Model of an ion on sidebands of two modes with a Kerr term: sixth level of a sector

A doublet (σz = ±1, σ₊ = σ₋† = |↑⟩⟨↓|) couples to untruncated oscillators a and b. In units of a's quantum,
H = a†a + b†b + σz + 0.05a†²a² + 0.2(a²σ₊ + a†²σ₋) + 0.6(b†σ₊ + bσ₋).
Enclose the sixth-lowest eigenvalue E among the states that H connects to |0,1,↓⟩ (no quanta in a, one in b).

Bounds are rounded outwards (lower ones down, upper ones up). Gaps come from the printed numbers.

a²σ₊ annihilates |0,1,↓⟩, and b†σ₊ and a†²σ₋ alternately generate |0,1,↓⟩, |0,2,↑⟩, |2,2,↓⟩, |2,3,↑⟩, |4,3,↓⟩, …. In this chain d(n) = ⟨n|H|n⟩ and β(n) = ⟨n−1|H|n⟩², counting sites from 0.
|2j,j+1,↓⟩: d(2j) = 2j + (j+1) − 1 + 0.05(2j)(2j−1) = 0.2j² + 2.9j, β(2j) = 0.04(2j)(2j−1).
|2j,j+2,↑⟩: d(2j+1) = 2j + (j+2) + 1 + 0.05(2j)(2j−1) = 0.2j² + 2.9j + 3, β(2j+1) = 0.36(j+2).
Thus d = 0, 3, 3.1, 6.1, 6.6, 9.6, 10.5, 13.5, … and β = 0, 0.72, 0.08, 1.08, 0.48, 1.44, 1.2, 1.8, ….

For any weight q > 0, a link can lower the energy by at most qψ(n)² + (β/q)ψ(n−1)², by a completed square. So H ≥ diag R, with R(n) = d(n) − q(n) − β(n+1)/q(n+1) and q(0) = 0. For the tail, q(2j) = 0.64(2j) and q(2j+1) = 0.64(j+2) give
R(2j) = 0.2j² + 2.9j − 0.64(2j) − 0.5625 = 0.2j² + 1.62j − 0.5625,
R(2j+1) = 0.2j² + 2.9j + 3 − 0.64(j+2) − 0.0625(2j+1) = 0.2j² + 2.135j + 1.6575.
Beyond site 9, R(n) ≥ R(10) = 12.5375 ≥ x = 9.044, so there the pivots of H − x, eliminated inwards by p(n) = d(n) − x − β(n+1)/p(n+1), are at least q(n). From q(10) = 6.4, rounding down:
p(9): 8.756 − 3.6/6.4 → 8.193
p(8): 5.756 − 2.16/8.193 → 5.492
p(7): 4.456 − 2.24/5.492 → 4.048
p(6): 1.456 − 1.8/4.048 → 1.011
p(5): 0.556 − 1.2/1.011 → −0.631
p(4): −2.444 + 1.44/0.631 → −0.162
p(3): −2.944 + 0.48/0.162 → 0.018
p(2): −5.944 − 1.08/0.018 → −65.944
p(1): −6.044 + 0.08/65.944 → −6.043
p(0): −9.044 + 0.72/6.043 → −8.925
With five negative pivots, Sylvester's law of inertia allows at most five levels below x, so E ≥ 9.044.

Cutting the chain after site 9 can only raise each level (Ritz). At x = 9.046, rounding up:
p(9): 8.754 → 8.754
p(8): 5.754 − 2.16/8.754 → 5.508
p(7): 4.454 − 2.24/5.508 → 4.048
p(6): 1.454 − 1.8/4.048 → 1.01
p(5): 0.554 − 1.2/1.01 → −0.634
p(4): −2.446 + 1.44/0.634 → −0.174
p(3): −2.946 + 0.48/0.174 → −0.187
p(2): −5.946 + 1.08/0.187 → −0.17
p(1): −6.046 + 0.08/0.17 → −5.575
p(0): −9.046 + 0.72/5.575 → −8.916
Six are negative, so E < 9.046.

Likewise, with more digits and enough sites to converge, for levels 1 to 7:
level | uncoupled | lower | upper
1 | 0 | −0.2251 | −0.2250
2 | 3 | 2.6471 | 2.6472
3 | 3.1 | 3.3381 | 3.3382
4 | 6.1 | 5.6573 | 5.6574
5 | 6.6 | 6.9054 | 6.9055
6 | 9.6 | 9.0454 | 9.0455
7 | 10.5 | 10.8803 | 10.8804
Levels 2 and 3 stay at least 0.690 apart.

Levels 5 to 7 have the mean spacing D ≈ 1.99. Each row is a separate certificate, whose pivots keep more digits than the worked ones.
last site kept | lower (pivots) | upper (chain cut there) | gap/D | time
5 | 6.09 (tail) | 10.04 | 2.0 | 4 ms
6 | 8.98 | 9.24 | 0.13 | 3 ms
7 | 9.043 | 9.064 | 0.011 | 4 ms
8 | 9.0442 | 9.0464 | 0.0011 | 6 ms
10 | 9.0454685 | 9.0454708 | 1.2e-6 | 4 ms
11 | 9.045470021 | 9.045470061 | 2.0e-8 | 4 ms
(tail): set by the least R further out.

The uncertified eigenvector's largest weights are 45% on |6,4,↓⟩, 38% on |4,4,↑⟩ and 11% on |4,3,↓⟩, with ⟨a†a⟩ ≈ 5.00, ⟨b†b⟩ ≈ 3.94 and ⟨σz⟩ ≈ −0.122.